20 bosons on Haldane's sphere at 2l = 8 with Coulomb repulsion

N = 20 bosons share the 9 orbitals of one Landau level on a sphere, a finite shell with l = 4. That is the value 2l = (1/2) N − 2 of the Read–Rezayi ν = 2 state. With n_m the number of pairs of angular momentum 2l − m (m even), and Haldane's pseudopotentials V_m as coefficients,
H = 0.9872 n₀ + 0.3937 n₂ + 0.308 n₄ + 0.2757 n₆ + 0.2647 n₈.
These are the rounded values for 1/r (in units of e²/εℓ) in the n = 0 Landau level, with r the chord in magnetic lengths ℓ and radius √4. There is no neutralizing background. Bound the ground-state energy E.

Bounds are rounded outwards (lower ones down, upper ones up), and the certificate's constant down. Gaps come from the printed numbers.

The 5 numbers n_m ≥ 0 sum to 190. Spread evenly over the pair states they give 111.11, the mean energy of all 3,108,105 states. The occupations 4 0 0 0 12 0 0 0 4 of the L_z orbitals give E ≤ 94.84. An unrestricted condensate (80 ms) gives E ≤ 96.92. The best vector in 61,731 occupation states (5 s) gives E ≤ 90.85. Gaps to the best upper bound are given as shares of the 20.26 gained below that mean.

Minimizing ⟨H⟩ over mean n_m, under conditions that every state obeys, bounds E from below. The rank-k density multipole has the square G_k = 20 + 2 Σ R_k(m) n_m ≥ 0, where the 6j symbol in R_k(m) = 9(−1)^m{4 4 8−m; 4 4 k} makes it a polynomial in x = (8 − m)(9 − m)/40 − 1: R₁ = x, R₂ = (120 x² + 3 x − 40)/77.
With G₁ alone, the minimum 71.76 has n₂ ≈ 154.55 and n₄ = 390/11, where R₁ ≈ 0.050, −0.500 and G₁ = 0. Dually, with rounded multipliers, every V_m ≥ 0.3859 + 0.1558 R₁, and Σ R_k n_m ≥ −10, so E ≥ 190·0.3859 − 10·0.1558 ≥ 71.76.
With G₁ and G₂ alone, the minimum 86.58 has n₀ ≈ 28.27, n₂ ≈ 122.96 and n₈ ≈ 38.77, where R₂ ≈ 0.509, −0.514, 1.000 and G₁ = G₂ = 0. Dually, again with rounded multipliers, every V_m ≥ 0.4927 + 0.4664 R₁ + 0.2383 R₂, so E ≥ 190·0.4927 − 10·0.7047 ≥ 86.56.
With G₁, …, G₃ alone, the minimum 89.46 has n₀ ≈ 35.11, n₂ ≈ 99.19, n₄ ≈ 12.26 and n₆ ≈ 43.43, where R₃ ≈ 0.255, −0.155, 0.474, −0.217 and G₁ = G₂ = G₃ = 0.
Each row gives the bound, and the multipole that its minimum violates most, both from unrounded n_m.
conditions | E ≥ | gap | worst multipole | time
G_k, k ≤ 1 | 71.76 | 94% | G₂ = −149 | <1 ms
G_k, k ≤ 2 | 86.58 | 21% | G₃ = −81 | <1 ms
G_k, k ≤ 3 | 89.46 | 6.9% | all ≥ 0 | <1 ms
Onsager's choice, subtracting the potential's own multipole expansion, gives 86.51 (gap 21%).

A rounded certificate for the full linear program subtracts
0.208 G₁ + 0.12 G₂ + 0.044 G₃
from H, leaving the constant −7.44000 and pair energies ≥ 0.50977. So E ≥ 190·0.50977 − 7.44000 ≥ 89.41. The best trial state's excess of 1.44 over that sits, by unrounded values, in G₃ (56%), G₂ (35%) and n₈ (6%), with the other 3% in smaller terms. The unrounded certificate, which isn't printed, proves the stronger 89.46.

In all, 89.46 ≤ E ≤ 90.85, with the lower bound from the unrounded certificate.

The mean n_m at each optimum, and the structure factor from all the unrounded n_m (uncertified):
m | x | spread evenly | linear program | best trial
0 | 0.80 | 71.78 | 35.11 | 38.30
2 | 0.05 | 54.89 | 99.19 | 87.39
4 | −0.50 | 38.00 | 12.26 | 29.51
6 | −0.85 | 21.11 | 43.43 | 30.32
8 | −1.00 | 4.22 | 0 | 4.48
G_k/20 for k = 1, …, 8, linear program: 0, 0, 0, 3.98, 6.80, 1.31, 3.12, 3.39.
Best trial: 0.00, 0.21, 0.92, 3.83, 4.79, 2.81, 2.95, 3.33.

Adding ⟨H⟩ ≤ 90.85 and extremizing each quantity proves that every ground state has 35.11 ≤ ⟨n₀⟩ ≤ 38.63, 81.01 ≤ ⟨n₂⟩ ≤ 99.98, 21.85 ≤ ⟨G₅⟩ ≤ 136.37 and G₁ ≤ 6.67. As L(L + 1) = 20 G₁, its angular momentum is L ≤ 11, out of a possible 80.